The 3dσ level of NC¹²⁺ at R = 1.5 bohr

An electron in ℝ³ has H = −½Δ − 7/r_A − 6/r_B in atomic units, with A and B fixed 1.5 apart. In ξ = (r_A+r_B)/1.5 and η = (r_B−r_A)/1.5, 3dσ has axial angular momentum m = 0, no node in ξ and 2 nodes in η. We enclose the 3dσ eigenvalue E.

Bounds are rounded outwards (lower ones down, upper ones up). Gaps and percentages come from the printed numbers, unless stated otherwise.

At R = 0 the level is the 3d state of charge 13, at −169/18. 1sσ, 2pσ and 3dσ never cross, so at large R they end at −49/2 (n = 1 on A), −18 (n = 1 on B) and −49/8 (n = 2 on A), 3dσ with parabolic numbers n₁ = 0, n₂ = 1.

With E = −(8/9)p², 2r_Ar_B(H−E) splits into
X = −∂(ξ²−1)∂ + p²(ξ²−1) − 19.5ξ on ξ > 1 and Y = −∂(1−η²)∂ + p²(1−η²) − 1.5η on |η| < 1.
Let α be X's lowest eigenvalue, and β Y's third. Both grow with p, and they cancel at the p of 3dσ. So any p and λ with α ≥ λ ≥ −β prove E ≥ −(8/9)p², and the reverse inequalities prove the reverse.

For a lower bound take p = 3.65 and λ = −14.1, and put ν = 19.5/2p = 195/73 and x = 7.3(ξ−1). Expand in Laguerre functions, f = e^(−x/2) Σ cₖLₖ(x). X is the diagonal 14.6(k+1/2) − ν(ν−1) − 19.5, plus D†D with D = x d/dx + x/2 − 122/73. D†D is a sum of squares that link neighbouring k. Dropping the squares that reach k ≥ 2 can only lower X + 14.1. It leaves a diagonal tail ≥ 26.6 and this form, exact in the proof and rounded here:
−2.564c₀² + 12.04c₁² + (1.671c₀ + c₁)².
Gaussian elimination, here and below on the exact form, gives the pivots 0.229 (c₀), 0.827 (c₁). Each negative one counts an eigenvalue under λ, and with no negative pivot, α ≥ −14.1.

On series Σ (2l+1)uₗPₗ(η) of Legendre polynomials, Y − 14.1 has the form Σ [(2l+1)(l²+l−15.6)uₗ² + 1.5(l+1)(uₗ−uₗ₊₁)² + 13.3225(l+1)(l+2)(uₗ−uₗ₊₂)²/(2l+3)]. Dropping the squares that reach l ≥ 8 leaves a tail ≥ 56.4 and this symmetric 8×8 band matrix:
l | diagonal | to l+1 | to l+2 | pivot
0 | −5.218 | −1.5 | −8.882 | −5.22
1 | −20.31 | −3 | −15.99 | −19.9
2 | −8.780 | −4.5 | −22.84 | 6.35
3 | 30.89 | −6 | −29.61 | 41.0
4 | 112.3 | −7.5 | −36.33 | 19.5
5 | 247.5 | −9 | −43.04 | 200
6 | 399.0 | −10.5 | – | 318
7 | 659.5 | – | – | 649
With 2 negative pivots, β ≥ 14.1 and E ≥ −(8/9)(3.65)² ≥ −11.85.

For an upper bound keep every square, but set the coefficients with k ≥ 2 or l ≥ 8 to zero, which can only raise α and β. At p = 3.63, λ = −14.1 and ν = 325/121, X + 14.1 gives
−2.668c₀² + 11.85c₁² + (1.686c₀ + c₁)² + (0.6860c₁)²,
which is about −0.63 at (c₀, c₁) = (6, −1), so α < −14.1. Y − 14.1 gives Σ [(2l+1)(l²+l−15.6)uₗ² + 1.5(l+1)(uₗ−uₗ₊₁)² + 13.1769(l+1)(l+2)(uₗ−uₗ₊₂)²/(2l+3)]:
l | diagonal | to l+1 | to l+2 | pivot
0 | −5.315 | −1.5 | −8.785 | −5.32
1 | −20.49 | −3 | −15.81 | −20.1
2 | −9.126 | −4.5 | −22.59 | 5.41
3 | 30.39 | −6 | −29.28 | 39.8
4 | 111.6 | −7.5 | −35.94 | 3.81
5 | 246.8 | −9 | −42.57 | 67.7
6 | 447.8 | −10.5 | – | −740
7 | 726.9 | – | – | 735
With 3 negative pivots, β < 14.1 and E < −11.71.

Keeping N Laguerre and L Legendre terms, and tuning p, gives these bounds on E. The spreads are the distances between the two bounds on α, and on β, at the true p.
N | L | α spread | β spread | lower | upper | gap/(−E) | time
0 | 0 | – | – | −52.4 | none | – | 6 ms
2 | 4 | 0.007 | 3 | −13.4 | −11.2 | 19% | 7 ms
2 | 6 | 0.007 | 0.3 | −11.98 | −11.73 | 2.1% | 7 ms
2 | 8 | 0.007 | 0.002 | −11.7598 | −11.7520 | 0.066% | 8 ms
3 | 10 | 3×10⁻⁶ | 6×10⁻⁶ | −11.7529048 | −11.7528976 | 6.1×10⁻⁵% | 7 ms
4 | 12 | 2×10⁻⁸ | 6×10⁻⁹ | −11.752898267 | −11.752898246 | 1.8×10⁻⁷% | 8 ms
The first row, with no squares, solves 2p + 9.75/p − 95.0625/p² = 15. With long cuts but one whole group of squares omitted, the bound is −42.7 without p²(1−η²) (263% too low), −13.5 without D†D (15% too low) and −12.9 without 1.5(1−η) (9.8% too low).

Uncertified, the eigenfunctions of X and Y for 3dσ have ⟨ξ⟩ = 1.176, ⟨ξ²⟩ = 1.414, ⟨η⟩ = 0.128 and ⟨η²⟩ = 0.290. So ⟨1/r_A⟩ = (4/3)(1.176 + 0.128)/(1.414 − 0.290) = 1.55, ⟨1/r_B⟩ = (4/3)(1.176 − 0.128)/(1.414 − 0.290) = 1.24. Their unrounded values give ⟨−½Δ⟩ = 6.55 and, by the virial theorem, dE/dR = 3.5.

Going through the components of 3d, cuts that reach a gap of 0.01% before rounding give:
level | ξ, η nodes | p | N | L | E
3dσ | 0, 2 | 3.6 | 3 | 9 | [−11.753, −11.752]
3dπ | 0, 1 | 3.1 | 3 | 6 | [−8.7649, −8.7644]
3dδ | 0, 0 | 2.7 | 3 | 5 | [−6.3238, −6.3235]
This proves 3dσ < 3dπ < 3dδ.